A one-dimensional cluster A₃B₃ with contact forces

The real line holds three bosons A of mass 3 and three bosons B of mass 2. H = Σpᵢ²/2mᵢ + Σgᵢⱼδ(xᵢ − xⱼ) over 15 pairs (ħ = 1), where g(AA) = −1, g(AB) = −1 and g(BB) = −1. Is A₃B₃ stable, and where is the bottom E of its spectrum?

Decimal bounds, including those on the margin of stability, are rounded outwards (lower ones down, upper ones up). Percentages come from the printed bounds.

A pair of reduced mass μ has the cusp exp(−κ|x|), with κ = −μg: κ(AA) = 1 × 3/2 = 3/2, κ(AB) = 1 × 6/5 = 6/5 and κ(BB) = 1 × 1 = 1. So A₂ is bound at −½ × 3/2 × 1 = −3/4, AB is bound at −½ × 6/5 × 1 = −3/5 and B₂ is bound at −½ × 1 × 1 = −1/2.

Hall–Post: the internal kinetic energy is the sum of the pairs' relative ones with weights (mᵢ + mⱼ)/15, and each weight divides that pair's energy. That gives E ≥ −3 × (3/4)/(2/5) − 9 × (3/5)/(1/3) − 3 × (1/2)/(4/15) = −549/20 = −27.4500.

Barta: E is at least the least Hψ/ψ of any positive ψ. The product ψ of the 15 cusps cancels every δ, and decays in each gap at the rate a = Σκ of the pairs spanning it. With vᵢ = −∂ᵢ ln ψ/mᵢ, the ten orderings up to reflection have
ordering | a | v | Hψ/ψ = −Σ½mv² | probability, rounded to sum to 1
AAABBB | 33/5, 51/5, 54/5, 46/5, 28/5 | −11/5, −6/5, −1/5, 4/5, 9/5, 14/5 | −106/5 | 0.1023
AABABB | 33/5, 51/5, 11, 46/5, 28/5 | −11/5, −6/5, −2/5, 3/5, 9/5, 14/5 | −106/5 | 0.1005
AABBAB | 33/5, 51/5, 11, 49/5, 28/5 | −11/5, −6/5, −2/5, 3/5, 7/5, 14/5 | −518/25 | 0.0943
AABBBA | 33/5, 51/5, 11, 49/5, 33/5 | −11/5, −6/5, −2/5, 3/5, 8/5, 11/5 | −494/25 | 0.0800
ABAABB | 33/5, 49/5, 11, 46/5, 28/5 | −11/5, −8/5, −2/5, 3/5, 9/5, 14/5 | −542/25 | 0.1045
ABABAB | 33/5, 49/5, 11, 49/5, 28/5 | −11/5, −8/5, −2/5, 3/5, 7/5, 14/5 | −106/5 | 0.0981
ABABBA | 33/5, 49/5, 11, 49/5, 33/5 | −11/5, −8/5, −2/5, 3/5, 8/5, 11/5 | −506/25 | 0.0833
ABBAAB | 33/5, 49/5, 11, 49/5, 28/5 | −11/5, −8/5, −3/5, 2/5, 7/5, 14/5 | −106/5 | 0.0981
BAAABB | 28/5, 49/5, 11, 46/5, 28/5 | −14/5, −7/5, −2/5, 3/5, 9/5, 14/5 | −566/25 | 0.1232
BAABAB | 28/5, 49/5, 11, 49/5, 28/5 | −14/5, −7/5, −2/5, 3/5, 7/5, 14/5 | −554/25 | 0.1157
The least value, in BAAABB, proves E ≥ −566/25 = −22.6400. The probabilities go as 1/Πa, and averaging with their unrounded values gives E ≤ −21.2982.

The v need not be a gradient. Squaring ∂ᵢ + mᵢvᵢ proves E ≥ −max Σ½mv² whenever the separation speeds of two neighbours, before and after their exchange, add up to at least −2g: 2 for AA, 2 for AB and 2 for BB. The optimum rounds to this, with v reversed and negated in mirror images.
ordering | v | Σ½mv²
AAABBB | −2.2, −1.2, −0.2, 0.81, 1.81, 2.81 | 21.3083
AABABB | −2.22, −1.22, −0.35, 0.64, 1.78, 2.78 | 21.2589
AABBAB | −2.24, −1.24, −0.37, 0.63, 1.49, 2.76 | 21.31435
AABBBA | −2.27, −1.27, −0.4, 0.6, 1.6, 2.33 | 21.37205
ABAABB | −2.25, −1.51, −0.38, 0.62, 1.76, 2.76 | 21.38225
ABABAB | −2.26, −1.53, −0.4, 0.6, 1.46, 2.73 | 21.2526
ABABBA | −2.28, −1.55, −0.42, 0.58, 1.58, 2.31 | 21.30165
ABBAAB | −2.29, −1.56, −0.56, 0.44, 1.44, 2.71 | 21.35825
BAAABB | −2.66, −1.4, −0.4, 0.6, 1.74, 2.74 | 21.3308
BAABAB | −2.69, −1.42, −0.42, 0.58, 1.44, 2.71 | 21.3162
In BAAABB, for instance, BA has 1.26 + 0.74 = 2 with ABAABB, AA has 2 × 1 = 2, AB has 1.14 + 0.86 = 2 with BAABAB and BB has 2 × 1 = 2. Hence E ≥ −21.38225.

For an upper bound, let the rate in a gap depend freely on the two groups that it separates: a = 6.7 for A–A₂B₃, 5.5 for B–A₃B₂, 10.3 for A₂–AB₃, 9.8 for AB–A₂B₂, 9.1 for B₂–A₃B, 10.8 for A₃–B₃ and 11 for A₂B–AB₂.
ordering | probability, rounded to sum to 1 | v | Σ½mv² | contacts Σga
AAABBB | 0.1020 | −67/30, −1.2, −1/6, 0.85, 1.8, 2.75 | 21.21 | −6.7 − 10.3 − 10.8 − 9.1 − 5.5 = −42.4
AABABB | 0.1002 | −67/30, −1.2, −0.35, 19/30, 1.8, 2.75 | 21.17 | −6.7 − 10.3 − 11 − 9.1 − 5.5 = −42.6
AABBAB | 0.0930 | −67/30, −1.2, −0.35, 0.6, 43/30, 2.75 | 20.77 | −6.7 − 10.3 − 11 − 9.8 − 5.5 = −43.3
AABBBA | 0.0764 | −67/30, −1.2, −0.35, 0.6, 1.55, 67/30 | 20.01 | −6.7 − 10.3 − 11 − 9.8 − 6.7 = −44.5
ABAABB | 0.1053 | −67/30, −1.55, −0.4, 19/30, 1.8, 2.75 | 21.53 | −6.7 − 9.8 − 11 − 9.1 − 5.5 = −42.1
ABABAB | 0.0978 | −67/30, −1.55, −0.4, 0.6, 43/30, 2.75 | 21.13 | −6.7 − 9.8 − 11 − 9.8 − 5.5 = −42.8
ABABBA | 0.0802 | −67/30, −1.55, −0.4, 0.6, 1.55, 67/30 | 20.37 | −6.7 − 9.8 − 11 − 9.8 − 6.7 = −44
ABBAAB | 0.0978 | −67/30, −1.55, −0.6, 0.4, 43/30, 2.75 | 21.13 | −6.7 − 9.8 − 11 − 9.8 − 5.5 = −42.8
BAAABB | 0.1282 | −2.75, −43/30, −0.4, 19/30, 1.8, 2.75 | 22.29 | −5.5 − 9.8 − 11 − 9.1 − 5.5 = −40.9
BAABAB | 0.1191 | −2.75, −43/30, −0.4, 0.6, 43/30, 2.75 | 21.89 | −5.5 − 9.8 − 11 − 9.8 − 5.5 = −41.6
The unrounded entries give E ≤ −21.3095, and sums of 3, 8 and 24 such functions, which lack in–out correlation between identical particles, give −21.3103, −21.3114 and −21.3120 (0.81 s).

Against E ≤ −21.3120, relative gaps are 29% for Hall–Post, 6.2% for Barta and 0.034% for the unrounded v, whose bound is −21.3192 (40 ms). Uncertified, the optimum's multipliers (and the trial state) give probability 0.134 (0.130) to BAAABB, 0.123 (0.120) to BAABAB and 0.106 (0.106) to ABAABB, the trial state's three likeliest orderings, while ⟨δ⟩ is 3.16 (3.18) for AA, 2.83 (2.82) for AB and 2.57 (2.56) for BB.

The same bound on the fragments gives thresholds of at least −12.6819 for B + A₃B₂, at least −11.6884 for A + A₂B₃, at least −7.2421 for B₂ + A₃B, at least −6.6771 for AB + A₂B₂, at least −6.2485 for A₂ + AB₃, −5 for A₃ + B₃ and at least −4.8638 for A₂B + AB₂. So A₃B₃ is stable, by at least 8.6301, or about 40% of |E|.